Density-matrix bounds for PCl₂⁻ as Cl1–P–Cl2 bends, (4e, 4o)

The model geometry is C2v, with these bond lengths in Å: each P–Cl 2.18. Angle: Cl1–P–Cl2 100°. From there the angle Cl1–P–Cl2 is set to θ = 75°, 90°, 105°, 120°, 135°, 150°, 165° and 180°. At each point H is the Coulomb Hamiltonian of 4 electrons in the 4 natural orbitals of a ¹A₁ CASSCF/cc-pVDZ solution, with 23 inner orbitals (10 a₁, 2 a₂, 4 b₁, 7 b₂) kept full. This finite model is defined by its integrals in double precision, and its lower bounds say nothing about the continuum.

Orbitals at 105° (C2v labels; main atomic weights):
1 (b₂): σ(P–Cl); Cl 3p 74%, P 3p 24%
2 (a₁): σ*(P–Cl); P 3s 50%, P 3p 27%
3 (b₂): σ*(P–Cl); P 3p 70%, Cl 3p 19%
4 (a₁): σ*(P–Cl); P 3p 51%, Cl 3p 19%, non-valence 22%

E(θ) is H's lowest singlet eigenvalue, in millihartree (mEh) from −1259.794 hartree. The correlation energy will mean its depth below the restricted Hartree–Fock solution of H that is reached from Φ, the closed-shell determinant of these orbitals with most weight in that state. How do the lower bounds hold up along this path, and do MP2 or coupled cluster fall below them?

Energy bounds are rounded outwards (lower ones down, upper ones up), and MP2, CCSD and CCSD(T) energies towards E. The bounds' gaps, and the percentages that follow, come from the printed numbers, and are rounded up where marked ≤.

⟨H⟩ is linear in the one- and two-electron density matrices (the moments), so its minimum under conditions that every state obeys is a lower bound, here certified in interval arithmetic. The minimizing moments are called the optimum. With annihilators a, occupations n = a†a and their total N, ⟨B†B⟩ ≥ 0 for any linear combination B of monomials aa (D), a†a† (Q) or a†a (G). For aaa (T1) or a†aa (T2), the three-electron terms cancel in ⟨B†B + BB†⟩ ≥ 0. The moments are spin-invariant, and obey the sum rules ⟨X(N − 4)⟩ = ⟨XS_z⟩ = 0 for X = 1 or a†a.

Full CI gives the trial state Ψ (¹A₁), which is numerically exact, so the gaps below are the lower bounds' own slack.
θ | natural occupations | weight of Φ | correlation energy | E ≤
75° | 1.99 1.96 0.03 0.02 | 0.97 | 23.5 | 10.797
90° | 1.99 1.96 0.03 0.02 | 0.98 | 22.7 | −20.569
105° | 1.99 1.96 0.03 0.02 | 0.97 | 22.7 | −23.388
120° | 1.99 1.96 0.03 0.03 | 0.97 | 23.2 | −13.694
135° | 1.99 1.95 0.03 0.03 | 0.97 | 24.2 | 2.831
150° | 1.99 1.94 0.04 0.02 | 0.97 | 25.3 | 22.360
165° | 1.99 1.93 0.06 0.02 | 0.96 | 26.0 | 39.599
180° | 1.99 1.92 0.07 0.01 | 0.96 | 26.6 | 46.798

Lower bounds, with each gap as a share of the correlation energy:
θ | DQ | DQG | DQG+T1 | DQG+T1+T2
75° | −14.3 (107%) | 10.213 (2.5%) | 10.769 (0.12%) | 10.796 (≤ 0.0043%)
90° | −41.0 (90%) | −20.991 (1.9%) | −20.587 (0.079%) | −20.570 (≤ 0.0045%)
105° | −42.10 (82%) | −23.748 (1.6%) | −23.401 (0.057%) | −23.389 (≤ 0.0045%)
120° | −31.15 (75%) | −14.012 (1.4%) | −13.702 (0.034%) | −13.695 (≤ 0.0044%)
135° | −12.79 (65%) | 2.466 (1.5%) | 2.821 (0.041%) | 2.830 (≤ 0.0042%)
150° | 9.05 (53%) | 21.975 (1.5%) | 22.341 (0.075%) | 22.359 (≤ 0.0040%)
165° | 29.41 (39%) | 39.083 (2.0%) | 39.563 (0.14%) | 39.598 (≤ 0.0039%)
180° | 43.49 (12%) | 46.732 (0.25%) | 46.777 (0.079%) | 46.793 (0.019%)
mean seconds | 0.01 | 0.02 | 0.02 | 0.04

Next is the DQG optimum, uncertified. An eigenvalue is the least value of a condition's mean square over B with coefficients of norm 1 (– if above −10⁻⁵).
θ | DQG gap | largest difference from Ψ's occupations | T1 eigenvalue | T2 eigenvalue | gap closed by T1
75° | 0.584 | 0.0022 | −0.0010 | −0.0018 | 95%
90° | 0.422 | 0.0016 | −0.00085 | −0.0015 | 96%
105° | 0.360 | 0.0014 | −0.00092 | −0.0015 | 96%
120° | 0.318 | 0.0011 | −0.00096 | −0.0015 | 97%
135° | 0.365 | 0.0013 | −0.00074 | −0.0012 | 97%
150° | 0.385 | 0.0012 | −0.0011 | −0.0017 | 95%
165° | 0.516 | 0.0025 | −0.0023 | −0.0033 | 93%
180° | 0.066 | 0.0003 | −0.00049 | −0.00063 | 68%

At 75°, where the DQG gap is largest in mEh, Ψ has the leading weights |2200⟩ 0.974, |2020⟩ 0.013, |2002⟩ 0.0062 (digits are occupations of that point's natural orbitals, in order). The DQG optimum violates T1, for example on orbitals 1 [σ(P–Cl)], 2 [on P] and 4 [σ*(P–Cl)]. Take B₁ = a₄↓a₂↑a₁↑ and B₂ = a₄↑a₂↑a₁↓ (braces are anticommutators).
rounded mean of | Ψ | DQG
{B₁†, B₁} = n₁↑n₂↑n₄↓ + (1−n₁↑)(1−n₂↑)(1−n₄↓) = 1 − n₁↑ − n₂↑ − n₄↓ + n₁↑n₂↑ + n₁↑n₄↓ + n₂↑n₄↓ | 0.0011 | 0.0010
{B₂†, B₂} = n₁↓n₂↑n₄↑ + (1−n₁↓)(1−n₂↑)(1−n₄↑) | 0.0005 | 0.0000
{B₁†, B₂} = [n₂↑ + (1−n₂↑)]a†₁↑a†₄↓a₄↑a₁↓ = a†₁↑a†₄↓a₄↑a₁↓ | 0.0007 | 0.0011
In the last column B₂ has a mean square of about zero, which by Cauchy–Schwarz leaves no room for such a cross term. For B = B₁ − B₂, ⟨B†B + BB†⟩ = 0.0010 + 0.0000 − 2×0.0011 = −0.0012, against 0.0002 in Ψ. Alone, this 2×2 block gives E ≥ 10.328, closing 20% of the gap.

At 105°, Ψ has the leading weights |2200⟩ 0.975, |2020⟩ 0.011, |2002⟩ 0.0075. The DQG optimum violates T1, for example on orbitals 1 [σ(P–Cl)] and 2, 4 [σ*(P–Cl)]. Take B₁ = a₄↓a₂↑a₁↑ and B₂ = a₄↑a₂↑a₁↓.
rounded mean of | Ψ | DQG
{B₁†, B₁} = n₁↑n₂↑n₄↓ + (1−n₁↑)(1−n₂↑)(1−n₄↓) = 1 − n₁↑ − n₂↑ − n₄↓ + n₁↑n₂↑ + n₁↑n₄↓ + n₂↑n₄↓ | 0.0006 | 0.0005
{B₂†, B₂} = n₁↓n₂↑n₄↑ + (1−n₁↓)(1−n₂↑)(1−n₄↑) | 0.0009 | 0.0003
{B₁†, B₂} = [n₂↑ + (1−n₂↑)]a†₁↑a†₄↓a₄↑a₁↓ = a†₁↑a†₄↓a₄↑a₁↓ | 0.0007 | 0.0010
In the last column the cross term's size exceeds the Cauchy–Schwarz limit √(0.0005×0.0003) = 0.0004. For B = B₁ − B₂, ⟨B†B + BB†⟩ = 0.0005 + 0.0003 − 2×0.0010 = −0.0012, against 0.0001 in Ψ. Alone, this 2×2 block gives E ≥ −23.686, closing 17% of the gap.

At 180°, Ψ has the leading weights |2200⟩ 0.959, |2020⟩ 0.034, |2002⟩ 0.0043. The DQG optimum violates T1, for example on orbitals 1 [σ(P–Cl)], 2 [mainly s], 3 [P 3pπ] and 4 [σ*(P–Cl)]. Take B₁ = a₄↓a₄↑a₂↑, B₂ = a₃↓a₃↑a₂↑ and B₃ = a₄↓a₂↑a₁↑.
rounded mean of | Ψ | DQG
{B₁†, B₁} = n₂↑n₄↑n₄↓ + (1−n₂↑)(1−n₄↑)(1−n₄↓) = 1 − n₂↑ − n₄↑ − n₄↓ + n₂↑n₄↑ + n₂↑n₄↓ + n₄↑n₄↓ | 0.03642 | 0.03657
{B₂†, B₂} = n₂↑n₃↑n₃↓ + (1−n₂↑)(1−n₃↑)(1−n₃↓) | 0.00431 | 0.00432
{B₃†, B₃} = n₁↑n₂↑n₄↓ + (1−n₁↑)(1−n₂↑)(1−n₄↓) | 0.00000 | 0.00000
{B₁†, B₂} = [n₂↑ + (1−n₂↑)]a†₄↑a†₄↓a₃↓a₃↑ = a†₄↑a†₄↓a₃↓a₃↑ | 0.01218 | 0.01236
{B₁†, B₃} = −[n₂↑n₄↓ − (1−n₂↑)(1−n₄↓)]a†₄↑a₁↑ = (1 − n₂↑ − n₄↓)a†₄↑a₁↑ | 0.00001 | 0.00063
{B₂†, B₃} = −[n₂↑ + (1−n₂↑)]a†₃↑a†₃↓a₄↓a₁↑ = −a†₃↑a†₃↓a₄↓a₁↑ | 0.00000 | −0.00010
For B = B₁ − 3B₂ − 4B₃, the last column gives ⟨B†B + BB†⟩ = 0.03657 + 9×0.00432 + 16×0.00000 − 6×0.01236 − 8×0.00063 − 24×0.00010 = −0.00615, against 0.00205 in Ψ. Alone, this 3×3 block gives E ≥ 46.742, closing 15% of the gap.

MP2, CCSD (iterated from the CISD amplitudes) and CCSD(T) are floating-point values for the same H, on the restricted Hartree–Fock solution that Φ relaxes to. A ? means that the printed bounds do not decide. Unmarked values lie above E.
θ | HOMO–LUMO gap (hartree) | MP2 | CCSD | CCSD(T)
75° | 0.64 | 19.1 | 10.884 | 10.813
90° | 0.65 | −12.5 | −20.512 | −20.560
105° | 0.65 | −15.2 | −23.344 | −23.382
120° | 0.65 | −5.2 | −13.659 | −13.689
135° | 0.61 | 11.9 | 2.856 | 2.835
150° | 0.57 | 32.2 | 22.383 | 22.364
165° | 0.55 | 50.6 | 39.619 | 39.602
180° | 0.56 | 58.9 | 46.796 ? | 46.796 ?
None of the values shown falls below a lower bound.

One point's lower bound and another's upper bound enclose E(180°) − E(105°), which the trial energies put at 70.186.
conditions | at least | at most | width over that
DQG | 46.732 − (−23.388) = 70.12 | 46.798 − (−23.748) = 70.546 | 0.61%
DQG+T1 | 46.777 − (−23.388) = 70.165 | 46.798 − (−23.401) = 70.199 | 0.048%
DQG+T1+T2 | 46.793 − (−23.388) = 70.181 | 46.798 − (−23.389) = 70.187 | 0.0085%
DQG proves that 105° is the lowest of these points in this orbital space, whereas DQ cannot rule out 90° or 120°.